Bounds on the strength of the ¹A₁ → ¹B₂ line of F₂CC

F₂CC is planar (yz), with C–C′ in that order along the twofold axis z. It has C–F = 1.31 Å, C–C′ = 1.35 Å and ∠FCC′ = 123°. Ĥ is the Coulomb Hamiltonian of 22 electrons (8 more are frozen) in 13 orbitals: 4a₁² 2b₂² 5a₁² 6a₁² 3b₂² 1b₁² 7a₁² 1a₂² 4b₂² 8a₁² 2b₁² of Hartree–Fock (RHF) in cc-pVDZ, and the lowest 2 of the 5 virtual combinations closest to the STO-3G space. Its rounded integrals define a finite-basis problem, not the continuum one. Energies are in mEh, with totals counted from E(RHF) = −274.447 Eh. The Fock levels are 4a₁ −1742 (80% on F), 2b₂ −1681 (87% on F), 5a₁ −1079 (42% on C), 6a₁ −897 (66% on F), 3b₂ −832 (80% on F), 1b₁ −795 (79% on F), 7a₁ −728 (87% on F), 1a₂ −723 (100% on F), 4b₂ −700 (100% on F), 8a₁ −494 (89% on C′), 2b₁ −414 (54% on C′), 5b₂ 93 (87% on C′) and 3b₁ 229 (48% on C). Percentages are uncertified weights of orbitals on sets of like atoms and, below, of vectors in excitations i → a of the RHF determinant (only the largest are listed). The active orbitals are then relaxed to minimize the mean energy of the two states below (CASSCF), and keep their names.

ψ₀ is the lowest of 635 ¹A₁ states and ψ₁ the lowest of 591 ¹B₂ states (in C₂v), ω above it. Bound T = |⟨ψ₁|Σy|ψ₀⟩|, with the sum over electrons, in bohr, and this component's oscillator strength f = ⅔ωT² (ω in Eh), given sharp floors under the next level of each symmetry. The trial pairs φ₀, φ₁ start from the determinant with RHF's occupations and its best combination of single excitations (rank 0/1), and are improved by the Ritz method in their Krylov spaces. Bounds are rounded outwards. Widths are taken from the printed bounds; other table entries, intermediate steps and diagnostics use unrounded values.

As an exception, the bounds on f come from the printed ones on T and ω. The sines s₀ and s₁ and the margin e are rounded up, and the percentage after “at least” down.

ψ₁ is 94% 8a₁ → 5b₂. The second levels, rounded down and proved by untimed Cholesky factorizations, are β = 199 for ¹A₁ (84% 2b₁² → 5b₂²) and 291 for ¹B₂ (92% 8a₁ 2b₁ → 5b₂ 3b₁). Filling the highest eigenvalues of y in these orbitals, 2.59, 2.05, 1.96, 1.28, 0.88, 0, 0, 0, −0.88, −1.28 and −1.96, with 22 electrons gives ‖Σy‖ ≤ 9.3.

A trial state with mean energy E and spread σ is within an angle tan θ ≤ σ/(β − E) of its target; call the resulting sines s₀ and s₁. Let t = |⟨φ₁|Σy|φ₀⟩|, and let Δ_j = √(‖Σy φ_j‖² − t²) be the size of whatever else the operator makes of φ_j. Splitting each ψ along and across its φ, Cauchy–Schwarz puts T within e = s₁Δ₀ + s₀Δ₁ + s₀s₁‖Σy‖ of t cos θ₀ cos θ₁.

At Krylov 6, tan θ₀ ≤ 22.55/(199 + 43.68) and tan θ₁ ≤ 22.14/(291 − 86.42), so s₀ = 0.0926 and s₁ = 0.108. There t = 0.4043, Δ₀ = 1.25 (34% 7a₁ → 5b₂ and 22% 1a₂ → 3b₁) and Δ₁ = 1.25 (24% 1a₂ 8a₁ → 5b₂ 3b₁ and 22% 8a₁² → 5b₂²). So e = 0.108×1.25 + 0.0926×1.25 + 0.0926×0.108×9.3 ≈ 0.35, and T lies between 0.9899×0.4043 − e and 0.4043 + e, in [0.05, 0.75]. Temple's corrections σ²/(β − E) are 2.09 and 2.40, which put ω in [127.7, 132.2] about E₁ − E₀ = 130.10.
trial pair | dimensions | ms | t | Δ₀ | Δ₁ | s₀ | s₁ | T | ω | f
rank 0/1 | 1/6 | 0.4 | 0.5306 | 1.35 | 1.21 | 0.719 | 0.759 | [0, 7.5] | [−97, 334] | ≤ 13
Krylov 2 | 2/2 | 3 | 0.4710 | 1.26 | 1.24 | 0.444 | 0.462 | [0, 3.6] | [74, 185] | [0, 1.6]
Krylov 4 | 4/4 | 5 | 0.4218 | 1.24 | 1.25 | 0.173 | 0.192 | [0, 1.2] | [122, 138] | [0, 0.14]
Krylov 6 | 6/6 | 7 | 0.4043 | 1.25 | 1.25 | 0.0926 | 0.108 | [0.05, 0.75] | [127.7, 132.2] | [0, 0.050]
Krylov 8 | 8/8 | 9 | 0.3927 | 1.25 | 1.25 | 0.0547 | 0.0541 | [0.22, 0.56] | [129.5, 130.9] | [0.004, 0.028]
Krylov 12 | 12/12 | 11 | 0.3856 | 1.25 | 1.25 | 0.0115 | 0.0191 | [0.345, 0.426] | [130.05, 130.16] | [0.0103, 0.0158]
Krylov 16 | 16/16 | 14 | 0.3868 | 1.25 | 1.25 | 0.00242 | 0.00538 | [0.376, 0.397] | [130.114, 130.122] | [0.0122, 0.0137]
Krylov 24 | 24/24 | 20 | 0.3878 | 1.25 | 1.25 | 0.000236 | 0.000290 | [0.3871, 0.3885] | [130.119, 130.120] | [0.012998, 0.013093]

At Krylov 24, 55% of e comes from the upper state's angle alone; the upper state is 205 below its β, and the lower one 243. T's interval, of first order in the errors, is 0.36% of its middle wide, while ω's, of second order, is 0.00077%. This space has no diffuse or outer correlating orbitals, so the real line can lie far from the model's. The starting pair gives f = 0.0233, at least 77% too high.

Varying C–F, with new orbitals, Krylov 24 gives (omitting any geometry where the exact T or ω is too small, or ψ₁ is far from the starting φ₁):
C–F | upper state | s₀ | s₁ | T | ω
1.10 Å | 95% 8a₁ → 5b₂ | 0.000634 | 0.000190 | [0.4444, 0.4467] | [132.423, 132.424]
1.31 Å | 94% 8a₁ → 5b₂ | 0.000236 | 0.000290 | [0.3871, 0.3885] | [130.119, 130.120]
1.50 Å | 93% 8a₁ → 5b₂ | 0.000165 | 0.000291 | [0.3111, 0.3123] | [123.822, 123.823]

So T falls at each step from 1.10 Å to 1.50 Å. The energy ω falls at each step from 1.10 Å to 1.50 Å.